The saturation field of the extended Hubbard model on the Lieb lattice

Spin-½ electrons move on an infinite two-dimensional lattice with sites A, B and C in each cell. Each cell's bonds, with the far end's cell offset in brackets, are A–B, A–C, B–A(1,0), C–A(0,1). Coordination numbers are 4 for A, and 2 for B and C.

  H = Σ_bonds [−t T_ij + V n_i n_j] + Σ_sites U d_i,

with T_ij = Σ_σ (c†_iσ c_jσ + h.c.), n_i = n_i↑ + n_i↓ and d_i = n_i↑ n_i↓. Here t = 1, V = 3 and U = 4. There is n = 1 electron per site. A field adds −ω times the total Sᶻ. What is the least ω = ω_c at which the state with all spins up is a ground state?

Bounds are rounded outwards (lower ones down, upper ones up), and Lanczos's values of Δ up. Percentages come from the printed bounds.

A lower bound on ω_c. The polarized state cannot hop, and is an eigenstate of H with energy 4 per site. If one flipped spin changes H by Δ, a dilute gas of them wins for ω < −Δ. Apply 2 S⁻_A − S⁻_B − S⁻_C, summed over the cells R with phase exp(ik·R) at k = (0, 0). Lanczos's recursion from this state has the diagonal elements 0, 1, 17/11, 3182/539, ≈5.0623 and squared couplings 12, 44, 294/121, 159170/7203. Numbers marked ≈ are rounded from exact fractions, which the later steps use. Two vectors give Δ = 0.5 − √(0.25 + 12) ≤ −3.0000, and further ones −6.4064, −6.4759 and −6.4887.
A larger basis has every configuration, up to translation, that H reaches in a few steps from a flip within one site. With 131 of them, the lowest Δ is about −6.496 at k = (0, 0), −6.428 at (0, π/2), −6.350 at (0, π), −6.429 at (π/3, π/3), −6.256 at (2π/3, 2π/3), −6.255 at (π, π/2) and −6.117 at (π, π). At k = (0, 0) the proved bounds are:
steps | configurations | ω_c is at least
1 | 11 | 6.0694
2 | 27 | 6.4540
3 | 51 | 6.4886
4 | 91 | 6.4952
6 | 191 | 6.4960
Going on to 707 configurations adds nothing at this precision.
The flip can also fall apart. A hole at k = (0, 0) changes H by at most −13.1231, and a distant down electron at k = (0, 0) by at most 8.8769, so ω_c ≥ 4.2462, which is no better.

An upper bound. Spread the terms of one cell of H − ωSᶻ − μ Σ n_i over equivalent places in a cluster operator h. The whole is then a positive sum of symmetric copies of h, so if all spins up is lowest in each, it is an exact ground state. The table has the least ω for which this was proved, with each type of term's total shared equally and with the shares optimized. The equivalent sites are B ~ C. Sites are named by position, so B10 is site B of cell (1,0).
row | sites | bonds | equal weights | optimized | excess over 6.496 | seconds
(a) | A00 B00 | 1 | 9.990 | 9.990 | 54% | <0.1
(b) | A00 B00 C00 | 2 | 9.718 | 9.718 | 50% | <0.1
(c) | A00 B00 A10 | 2 | 9.609 | 9.609 | 48% | <0.1
(d) | B01 C10 A11 B11 | 3 | 9.242 | 9.242 | 42% | 0.1
(e) | A00 B00 C00 A01 | 3 | 12.956 | 9.310 | 43% | 0.2
(f) | B01 C10 A11 B11 C11 | 4 | 9.012 | 9.012 | 39% | 0.2
(g) | A01 B01 C10 A11 B11 C11 | 5 | 16.305 | 8.940 | 38% | 1
(h) | B00 B01 A10 B10 C10 A11 B11 | 6 | 9.205 | 9.026 | 39% | 3
(i) | A01 B01 A10 C10 A11 B11 C11 | 6 | 20.812 | 8.907 | 37% | 4

Row (a), with sites numbered from 1 as listed, has bonds 12. At ω = 10 and μ = 8.128, take
  h = −4 T_12 + 4 d_1 + 8 d_2 + 12 n_1 n_2 − 8.128 n_1 − 16.256 n_2 − 10 Sᶻ_1 − 20 Sᶻ_2.
All spins up has −27.384. With Sᶻ lower by ½, 1, 3/2, … the lowest levels exceed that by about 0.005, 0.01, 18.40, 30.00. So ω_c ≤ 10. The table's 9.990 has a separate certificate, not shown, with less rounded coefficients.

Row (b) has bonds 12 13. At ω = 9.72 and μ = 9.453, take
  h = −4(T_12 + T_13)/2 + 4 d_1 + 8(d_2 + d_3)/2 + 12(n_1 n_2 + n_1 n_3)/2 − 9.453 n_1 − 18.906(n_2 + n_3)/2 − 9.72 Sᶻ_1 − 19.44(Sᶻ_2 + Sᶻ_3)/2.
All spins up has −30.939. The levels exceed that by about 1.19, 0.002, 0.02, 9.72, 20.63, 29.16. So ω_c ≤ 9.72. The table's 9.718 has a separate certificate.

Row (f) has bonds 13 23 34 35. At ω = 9.02 and μ = 8.964, take
  h = −4(T_13 + T_23 + T_34 + T_35)/4 + 4 d_3 + 8(d_1 + d_2 + d_4 + d_5)/4 + 12(n_1 n_3 + n_2 n_3 + n_3 n_4 + n_3 n_5)/4 − 8.964 n_3 − 17.928(n_1 + n_2 + n_4 + n_5)/4 − 9.02 Sᶻ_3 − 18.04(Sᶻ_1 + Sᶻ_2 + Sᶻ_4 + Sᶻ_5)/4.
All spins up has −28.422. The levels exceed that by about 0.31, 0.006, 0.14, 0.11, 0.01, 4.61, 9.12, 13.40, 18.97, 27.06. So ω_c ≤ 9.02. The table's 9.012 has a separate certificate.

Row (g) has bonds 12 24 34 45 46. At ω = 8.94 and μ = 8.724, take
  h = −0.628 T_12 − 1.158 T_24 − 2.214(T_34 + T_45 + T_46)/3 − 0.978 d_1 + 4.978 d_4 + 2.67 d_2 + 5.33(d_3 + d_5 + d_6)/3 + 0.655 n_1 n_2 + 3.436 n_2 n_4 + 7.909(n_3 n_4 + n_4 n_5 + n_4 n_6)/3 + 0.22 n_1 − 8.944 n_4 − 6.546 n_2 − 10.902(n_3 + n_5 + n_6)/3 − 1.974 Sᶻ_1 − 6.966 Sᶻ_4 − 7.847 Sᶻ_2 − 10.033(Sᶻ_3 + Sᶻ_5 + Sᶻ_6)/3.
All spins up has −27.582. The levels exceed that by about 0.0001, 0.0005, 0.0005, 0.05, 0.06, 0.001, 2.69, 6.12, 9.47, 13.08, 20.38, 26.82. So ω_c ≤ 8.94.

Row (i) is best, and equal weights reach only 9.012. Result: 6.496 ≤ ω_c ≤ 8.907. So no larger complex can lie more than 2.411 per flip below the best of the trial states. The upper bound comes from row (i), by a separate certificate that is not shown.